# What squares of pair operators can't prove: 6 electrons in 5 orbitals of cyclopropenone with its C4–H6 bond stretched to 1.20 Å

Cyclopropenone (C₃H₂O, SMILES O=C1C=C1, with its heavy atoms numbered from the left), with its C4–H6 bond stretched from 1.07 to 1.20 Å. Bond lengths in Å: C3–C4 1.35. We keep 6 electrons in 5 localized RHF/6-31G orbitals, and freeze the other 22. Filled in the mean field: 1 = σ(C3–C4), 2 = σ(C4–H6), 3 = p(O). Empty: 4 = σ*(C4–H6), 5 = σ*(C3–C4).

H = Σ h_pq E_pq + ½ Σ (pq|rs) (E_pq E_rs − δ_qr E_ps), where E_pq = a†_p↑ a_q↑ + a†_p↓ a_q↓. It is defined by these rounded integrals, in units of 10 millihartree, with h_pq = h_qp and (pq|rs) = (qp|rs) = (rs|pq). Any others are zero.
h11 = −282, h22 = −250, h33 = −198, h44 = −171, h55 = −165, h12 = −8, h13 = −1, h15 = 18, h23 = 1, h24 = −26, h25 = 3, h45 = 7
(11|11) = 73, (11|22) = 39, (11|33) = 21, (11|44) = 39, (11|55) = 66, (22|22) = 65, (22|33) = 18, (22|44) = 62, (22|55) = 41, (33|33) = 72, (33|44) = 17, (33|55) = 21, (44|44) = 65, (44|55) = 40, (55|55) = 65
(12|12) = 2, (14|14) = 2, (15|15) = 15, (24|24) = 16, (25|25) = 2, (45|45) = 2
(11|14) = −2, (11|24) = 10, (11|25) = −4, (22|12) = 1, (22|14) = 2, (22|15) = −10, (22|23) = 1, (22|24) = 3, (22|25) = 2, (22|34) = −2, (22|45) = 2, (33|12) = −1, (33|14) = −1, (33|23) = −1, (33|24) = 2, (33|34) = 3, (33|45) = 1, (44|12) = 1, (44|14) = 2, (44|15) = −9, (44|23) = 1, (44|24) = −1, (44|25) = 2, (44|34) = −2, (44|45) = 2, (55|14) = −2, (55|24) = 11, (55|25) = −3, (55|45) = 1
(12|14) = 1, (12|15) = −2, (12|24) = 1, (12|25) = −1, (12|45) = −1, (14|15) = −1, (14|25) = −1, (14|45) = −1, (15|24) = −4, (15|25) = −1, (15|45) = −1, (23|24) = −1, (24|34) = 1, (24|45) = 1, (25|45) = 2

Proved bounds are rounded outwards, and gaps and percentages come from the printed numbers. Means, estimates and other approximate numbers below are rounded one at a time, so a list of them can miss its exact total in the last digit, and one that shows as zero may just be small.

A lower bound L on the lowest energy E of 6 electrons is proved by writing H − L as a sum of squares |A|² = A†A, plus terms that vanish for 6 electrons. Suppose that each A is a linear combination of annihilators and products of two annihilators, or is the adjoint of one. These are the D and Q conditions on the two-electron density matrix. How high can L be? It can't exceed the mean of H under any linear rule for taking means that gives 1 the mean 1, those vanishing terms the mean 0, and each such square a nonnegative mean, even if no state has those means. The aim is to build such a rule by hand, with as low an energy as possible, and then to find a square of another type that rules it out.

## How pairs couple

The mean-field determinant Φ = |22200⟩ has the energy −2·282 − 2·250 − 2·198 + 73 + 65 + 72 + 4·39 + 4·21 + 4·18 − 2·2 = −942. Let P_pp = a_p↓ a_p↑ and P_pq = a_q↓ a_p↑ + a_p↓ a_q↑ remove singlet pairs, and let R_pq = (√2 a_q↑ a_p↑, a_q↓ a_p↑ + a_q↑ a_p↓, √2 a_q↓ a_p↓) remove a triplet pair. Write P12 for P_pq with p = 1 and q = 2, and so on. Each of these operators with p ≠ q is √2 times a normalized one.

H moves a normalized pair from the filled orbitals i, j to the empty orbitals a, b with the amplitude (ia|jb) + (ib|ja) for a singlet and (ia|jb) − (ib|ja) for a triplet, except that each doubly occupied orbital brings a factor 1/√2. Where that factor occurs once, we use 0.7, which keeps the numbers rational and just shrinks that excitation by 1%.

| singlet from | to 44 | to 45 | to 55 |
| --- | --- | --- | --- |
| 11 | 2 | −1.4 | 15 |
| 12 | 0 | −5 | −1.4 |
| 13 | 0 | 0 | 0 |
| 22 | 16 | 0 | 2 |
| 23 | 1.4 | 0 | 0 |
| 33 | 0 | 0 | 0 |

| triplet from | to 45 |
| --- | --- |
| 12 | 3 |
| 13 | 0 |
| 23 | 0 |

## A density matrix that no state has

In a real state, each excitation with the amplitude t has to be paid for with a probability t² of being excited. But pair operators can't tell whether several excitations share the same probability. Choose some filled orbitals and as many empty ones, and let Ω be Φ with all the electrons of the first moved into the second. Match the pairs in the first set one-to-one with those in the second, singlets with singlets and triplets with triplets, and let χ be the sum of those pair excitations of Φ, each with the sign that lowers the energy. Then take means with
ρ = (|Φ⟩⟨Φ| + t |χ⟩⟨Φ| + t |Φ⟩⟨χ| + t² |Ω⟩⟨Ω|)/(1 + t²).
With two or more orbitals in each set, this isn't a positive operator. But if A removes two electrons, with the vectors of coefficients x on the chosen filled pairs and y on the chosen empty ones, then |AΦ| ≥ |x|, |AΩ| ≥ |y| and |⟨Aχ|AΦ⟩| ≤ |x||y|. So the mean of |A|² is at least (|x| − t|y|)²/(1 + t²) ≥ 0. The same holds if A adds two, with x and y exchanged, and operators that add or remove one electron don't see χ at all. With v = −⟨χ|H|Φ⟩, which is the sum of the sizes of the matched amplitudes with each triplet counted three times, and Δ for the energy of Ω above Φ, the mean of H lies (2tv − t²Δ)/(1 + t²) below that in Φ. The best t makes this √(Δ²/4 + v²) − Δ/2. Of the choices that empty just one orbital, the table has only the main ones.

| emptied | filled | v for the best matching | Δ | lowering |
| --- | --- | --- | --- | --- |
| 1 | 5 | 15 | 234 | 0.96 |
| 2 | 4 | 16 | 154 | 1.64 |
| 12 | 45 | 15 + 5 + 16 + 3·3 = 45 | 384 | 5.20 |
| 13 | 45 | 15 | 497 | 0.45 |
| 23 | 45 | 16 | 451 | 0.57 |

The best choice has Ω = |00222⟩ and
χ = (−P55†P11 + 0.5 P45†P12 − P44†P22 − 0.5 R45†·R12) Φ.
The best t is the unrounded lowering divided by v, so take t = 0.12. The mean of H is then −942 − 5.2704/1.0144 ≤ −947.19, and no proof from these squares can give a higher L.

For comparison, diagonalizing gives E ≈ −944.93, and solving the semidefinite program shows that the best such proof gives L ≈ −947.97 (both computed, not proved). So the true correlation energy is about 2.93, these squares allow 5.97, and ρ accounts for 74% of the difference.

## Looking for a square that it makes negative

The flaw in ρ is that one rare event, Ω, supports many excitations at once. An operator that undoes one electron's excitation can see that, because it meets every pair excitation that this electron is part of. So try squares of A + Σ c B, where A is E_ia, or the spin vector S_ia = ½ a_i† σ a_a with σ the Pauli matrices, and each B is an excitation E_bj or S_bj. Here i and j are among the orbitals that Ω empties, and a and b among those that it fills. Leaving out the factor 1/(1 + t²), the mean of |E_ia|² is 2t², from Ω, that of |E_bj|² is 2, from Φ, and that of E_ia†E_bj is t m, where m = ⟨χ|E_ai E_bj|Φ⟩. Different B have no cross terms. The best coefficients are therefore c = −t m/2, and leave (2 − Σ m²/2) t². For spin vectors, with m = ⟨χ|S_ai·S_bj|Φ⟩, each 2 becomes 1.5.

| A | m | lowest mean, divided by t² |
| --- | --- | --- |
| E15 | −2 with E51, 4 with E42 | −8.00 |
| E24 | 4 with E51, −2 with E42 | −8.00 |

The lowest mean is exactly zero for the other choices of A, which are E14, E25, S14, S15, S24 and S25.

So ρ fails the G condition. Take the square |E15 + 0.12 E51 − 0.24 E42|². Its values in Φ, between Φ and χ, and in Ω are 0.144, −1.2 and 2, so its mean is
(0.144 − 2.4 t + 2 t²)/(1 + t²) ≈ −0.11.
A square can't have a negative mean in any state, so no state, pure or mixed, has the one- and two-electron density matrices of ρ.

## What such squares add to the proof

A square can raise L only if it is negative under every rule that reaches L, and it stays useful in a tight proof only if it is nearly zero in the true ground state. These can pull apart, so beside each of the most negative ones, up to five in all, try the same operators with the coefficients that make it smallest in the ground state. The last column is the rise in the best L when that one square is allowed too (computed, not proved).

| operator to square | mean with ρ | mean in the ground state | rise in L |
| --- | --- | --- | --- |
| E15 + 0.12 E51 − 0.24 E42 | −0.114 | 0.098 | 0.14 |
| E15 + 0.06 E51 − 0.03 E42 | −0.020 | 0.000 | 0.94 |
| E24 − 0.24 E51 + 0.12 E42 | −0.114 | 0.093 | 0.14 |
| E24 − 0.03 E51 + 0.1 E42 | −0.026 | 0.000 | 1.14 |

## Result

It is proved that squares of pair operators alone can't give a bound above −947.19 for this Hamiltonian, which is about 23 millihartree below the computed E. With all the squares in the last table they would give about −945.97, and with every square of a one-electron operator (the full G condition) about −944.99.

# The same method for 6 electrons in 5 orbitals of cyclopropenone with its C4–H6 bond stretched to 2.00 Å

Cyclopropenone (C₃H₂O, SMILES O=C1C=C1, with its heavy atoms numbered from the left), with its C4–H6 bond stretched from 1.07 to 2.00 Å. Bond lengths in Å: C3–C4 1.35. We keep 6 electrons in 5 localized RHF/6-31G orbitals, and freeze the other 22. Filled in the mean field: 1 = σ(C3–C4), 2 = σ(C4–H6), 3 = p(O). Empty: 4 = σ*(C4–H6), 5 = σ*(C3–C4).

H = Σ h_pq E_pq + ½ Σ (pq|rs) (E_pq E_rs − δ_qr E_ps), where E_pq = a†_p↑ a_q↑ + a†_p↓ a_q↓. It is defined by these rounded integrals, in units of 10 millihartree, with h_pq = h_qp and (pq|rs) = (qp|rs) = (rs|pq). Any others are zero.
h11 = −273, h22 = −206, h33 = −196, h44 = −171, h55 = −157, h12 = −9, h13 = −1, h14 = 3, h15 = 15, h23 = 4, h24 = −31, h25 = 5, h34 = −1, h45 = 4
(11|11) = 73, (11|22) = 35, (11|33) = 21, (11|44) = 34, (11|55) = 66, (22|22) = 49, (22|33) = 17, (22|44) = 47, (22|55) = 36, (33|33) = 71, (33|44) = 18, (33|55) = 21, (44|44) = 50, (44|55) = 35, (55|55) = 64
(12|12) = 1, (14|14) = 2, (15|15) = 15, (24|24) = 15, (25|25) = 2, (34|34) = 1, (45|45) = 2
(11|12) = 2, (11|14) = −4, (11|23) = −1, (11|24) = 11, (11|25) = −5, (11|45) = −1, (22|12) = 1, (22|14) = 2, (22|15) = −8, (22|24) = 6, (22|25) = 2, (22|34) = −3, (22|45) = 2, (33|14) = −1, (33|23) = −1, (33|24) = 2, (33|34) = 7, (33|45) = 1, (44|12) = 1, (44|14) = 2, (44|15) = −7, (44|23) = 1, (44|24) = −1, (44|25) = 1, (44|34) = −4, (44|45) = 2, (55|12) = 1, (55|14) = −3, (55|23) = −1, (55|24) = 12, (55|25) = −3, (55|34) = −1
(12|14) = 1, (12|15) = −2, (12|24) = 2, (12|25) = −1, (12|45) = −1, (14|15) = −2, (14|24) = −1, (14|45) = −1, (15|24) = −4, (15|25) = −1, (15|34) = 1, (15|45) = −2, (23|24) = −2, (24|34) = 1, (24|45) = 1, (25|45) = 2

A lower bound L on the lowest energy E of 6 electrons is proved by writing H − L as a sum of squares |A|² = A†A, plus terms that vanish for 6 electrons. Suppose that each A is a linear combination of annihilators and products of two annihilators, or is the adjoint of one.

## How pairs couple

The mean-field determinant Φ = |22200⟩ has the energy −2·273 − 2·206 − 2·196 + 73 + 49 + 71 + 4·35 + 4·21 + 4·17 − 2·1 = −867.

| singlet from | to 44 | to 45 | to 55 |
| --- | --- | --- | --- |
| 11 | 2 | −2.8 | 15 |
| 12 | −1.4 | −4 | −1.4 |
| 13 | 0 | 1 | 0 |
| 22 | 15 | 0 | 2 |
| 23 | 1.4 | 0 | 0 |
| 33 | 1 | 0 | 0 |

| triplet from | to 45 |
| --- | --- |
| 12 | 4 |
| 13 | −1 |
| 23 | 0 |

## A density matrix that no state has

Of the choices that empty just one orbital, the table has only the main ones.

| emptied | filled | v for the best matching | Δ | lowering |
| --- | --- | --- | --- | --- |
| 1 | 5 | 15 | 225 | 1.00 |
| 2 | 4 | 15 | 67 | 3.20 |
| 12 | 45 | 15 + 4 + 15 + 3·4 = 46 | 294 | 7.03 |
| 13 | 45 | 15 + 1 + 1 + 3·1 = 20 | 396 | 1.01 |
| 23 | 45 | 15 | 354 | 0.63 |

The best choice has Ω = |00222⟩ and
χ = (−P55†P11 + 0.5 P45†P12 − P44†P22 − 0.5 R45†·R12) Φ.
The best t is the unrounded lowering divided by v, so take t = 0.15. The mean of H is then −867 − 7.185/1.0225 ≤ −874.02, and no proof from these squares can give a higher L.

For comparison, diagonalizing gives E ≈ −871.98, and solving the semidefinite program shows that the best such proof gives L ≈ −875.24 (both computed, not proved). So the true correlation energy is about 4.98, these squares allow 8.24, and ρ accounts for 63% of the difference.

## Looking for a square that it makes negative

| A | m | lowest mean, divided by t² |
| --- | --- | --- |
| E15 | −2 with E51, 4 with E42 | −8.00 |
| E24 | 4 with E51, −2 with E42 | −8.00 |

The lowest mean is exactly zero for the other choices of A, which are E14, E25, S14, S15, S24 and S25.

So ρ fails the G condition. Take the square |E15 + 0.15 E51 − 0.3 E42|². Its values in Φ, between Φ and χ, and in Ω are 0.225, −1.5 and 2, so its mean is
(0.225 − 3 t + 2 t²)/(1 + t²) ≈ −0.18.
A square can't have a negative mean in any state, so no state, pure or mixed, has the one- and two-electron density matrices of ρ.

## What such squares add to the proof

The last column is the rise in the best L when that one square is allowed too (computed, not proved).

| operator to square | mean with ρ | mean in the ground state | rise in L |
| --- | --- | --- | --- |
| E15 + 0.15 E51 − 0.3 E42 | −0.176 | 0.151 | 0.35 |
| E15 + 0.07 E51 − 0.03 E42 | −0.021 | 0.001 | 0.75 |
| E24 − 0.3 E51 + 0.15 E42 | −0.176 | 0.158 | 0.22 |
| E24 − 0.03 E51 + 0.22 E42 | −0.024 | 0.006 | 0.29 |

## Result

It is proved that squares of pair operators alone can't give a bound above −874.02 for this Hamiltonian, which is about 20 millihartree below the computed E. With all the squares in the last table they would give about −874.09, and with every square of a one-electron operator (the full G condition) about −872.04.

# The same method for 6 electrons in 5 orbitals of cyclopropenone with its C4–H6 bond stretched to 2.40 Å

Cyclopropenone (C₃H₂O, SMILES O=C1C=C1, with its heavy atoms numbered from the left), with its C4–H6 bond stretched from 1.07 to 2.40 Å. Bond lengths in Å: C3–C4 1.35. We keep 6 electrons in 5 localized RHF/6-31G orbitals, and freeze the other 22. Filled in the mean field: 1 = σ(C3–C4), 2 = σ(C4–H6), 3 = p(O). Empty: 4 = σ*(C4–H6), 5 = σ*(C3–C4).

H = Σ h_pq E_pq + ½ Σ (pq|rs) (E_pq E_rs − δ_qr E_ps), where E_pq = a†_p↑ a_q↑ + a†_p↓ a_q↓. It is defined by these rounded integrals, in units of 10 millihartree, with h_pq = h_qp and (pq|rs) = (qp|rs) = (rs|pq). Any others are zero.
h11 = −273, h22 = −205, h33 = −196, h44 = −167, h55 = −158, h12 = −14, h13 = −2, h14 = 5, h15 = 15, h23 = 5, h24 = −32, h25 = 6, h34 = −4, h45 = 2
(11|11) = 72, (11|22) = 35, (11|33) = 21, (11|44) = 32, (11|55) = 65, (22|22) = 47, (22|33) = 18, (22|44) = 42, (22|55) = 37, (33|33) = 69, (33|44) = 19, (33|55) = 21, (44|44) = 45, (44|55) = 33, (55|55) = 64
(12|12) = 1, (14|14) = 2, (15|15) = 15, (23|23) = 1, (24|24) = 14, (25|25) = 3, (34|34) = 2, (45|45) = 2
(11|12) = 3, (11|13) = 1, (11|14) = −4, (11|23) = −2, (11|24) = 10, (11|25) = −5, (11|45) = −1, (22|12) = 1, (22|14) = 1, (22|15) = −8, (22|23) = −1, (22|24) = 9, (22|25) = 2, (22|34) = −3, (22|45) = 2, (33|14) = −1, (33|23) = −2, (33|24) = 1, (33|34) = 9, (33|45) = 1, (44|14) = 2, (44|15) = −6, (44|23) = 1, (44|25) = 1, (44|34) = −4, (44|45) = 1, (55|12) = 2, (55|13) = 1, (55|14) = −4, (55|23) = −2, (55|24) = 11, (55|25) = −4
(12|14) = 1, (12|15) = −2, (12|24) = 2, (12|25) = −1, (12|45) = −1, (14|15) = −2, (14|24) = −1, (14|34) = −1, (14|45) = −1, (15|24) = −4, (15|25) = −1, (15|34) = 1, (15|45) = −2, (23|24) = −2, (23|34) = −1, (24|34) = 1, (24|45) = 1, (25|45) = 1

A lower bound L on the lowest energy E of 6 electrons is proved by writing H − L as a sum of squares |A|² = A†A, plus terms that vanish for 6 electrons. Suppose that each A is a linear combination of annihilators and products of two annihilators, or is the adjoint of one.

## How pairs couple

The mean-field determinant Φ = |22200⟩ has the energy −2·273 − 2·205 − 2·196 + 72 + 47 + 69 + 4·35 + 4·21 + 4·18 − 2·1 − 2·1 = −868.

| singlet from | to 44 | to 45 | to 55 |
| --- | --- | --- | --- |
| 11 | 2 | −2.8 | 15 |
| 12 | −1.4 | −4 | −1.4 |
| 13 | −1.4 | 1 | 0 |
| 22 | 14 | 0 | 3 |
| 23 | 1.4 | 0 | 0 |
| 33 | 2 | 0 | 0 |

| triplet from | to 45 |
| --- | --- |
| 12 | 4 |
| 13 | −1 |
| 23 | 0 |

## A density matrix that no state has

Of the choices that empty just one orbital, the table has only the main ones.

| emptied | filled | v for the best matching | Δ | lowering |
| --- | --- | --- | --- | --- |
| 1 | 5 | 15 | 226 | 0.99 |
| 2 | 4 | 14 | 62 | 3.01 |
| 12 | 45 | 15 + 4 + 14 + 3·4 = 45 | 288 | 6.87 |
| 13 | 45 | 15 + 1 + 2 + 3·1 = 21 | 374 | 1.18 |
| 23 | 45 | 14 | 335 | 0.58 |

The best choice has Ω = |00222⟩ and
χ = (−P55†P11 + 0.5 P45†P12 − P44†P22 − 0.5 R45†·R12) Φ.
The best t is the unrounded lowering divided by v, so take t = 0.15. The mean of H is then −868 − 7.02/1.0225 ≤ −874.86, and no proof from these squares can give a higher L.

For comparison, diagonalizing gives E ≈ −872.81, and solving the semidefinite program shows that the best such proof gives L ≈ −876.17 (both computed, not proved). So the true correlation energy is about 4.81, these squares allow 8.17, and ρ accounts for 61% of the difference.

## Looking for a square that it makes negative

| A | m | lowest mean, divided by t² |
| --- | --- | --- |
| E15 | −2 with E51, 4 with E42 | −8.00 |
| E24 | 4 with E51, −2 with E42 | −8.00 |

The lowest mean is exactly zero for the other choices of A, which are E14, E25, S14, S15, S24 and S25.

So ρ fails the G condition. Take the square |E15 + 0.15 E51 − 0.3 E42|². Its values in Φ, between Φ and χ, and in Ω are 0.225, −1.5 and 2, so its mean is
(0.225 − 3 t + 2 t²)/(1 + t²) ≈ −0.18.
A square can't have a negative mean in any state, so no state, pure or mixed, has the one- and two-electron density matrices of ρ.

## What such squares add to the proof

The last column is the rise in the best L when that one square is allowed too (computed, not proved).

| operator to square | mean with ρ | mean in the ground state | rise in L |
| --- | --- | --- | --- |
| E15 + 0.15 E51 − 0.3 E42 | −0.176 | 0.149 | 0.35 |
| E15 + 0.07 E51 − 0.03 E42 | −0.021 | 0.001 | 0.64 |
| E24 − 0.3 E51 + 0.15 E42 | −0.176 | 0.161 | 0.18 |
| E24 − 0.03 E51 + 0.23 E42 | −0.021 | 0.008 | 0.21 |

## Result

It is proved that squares of pair operators alone can't give a bound above −874.86 for this Hamiltonian, which is about 21 millihartree below the computed E. With all the squares in the last table they would give about −875.18, and with every square of a one-electron operator (the full G condition) about −872.89.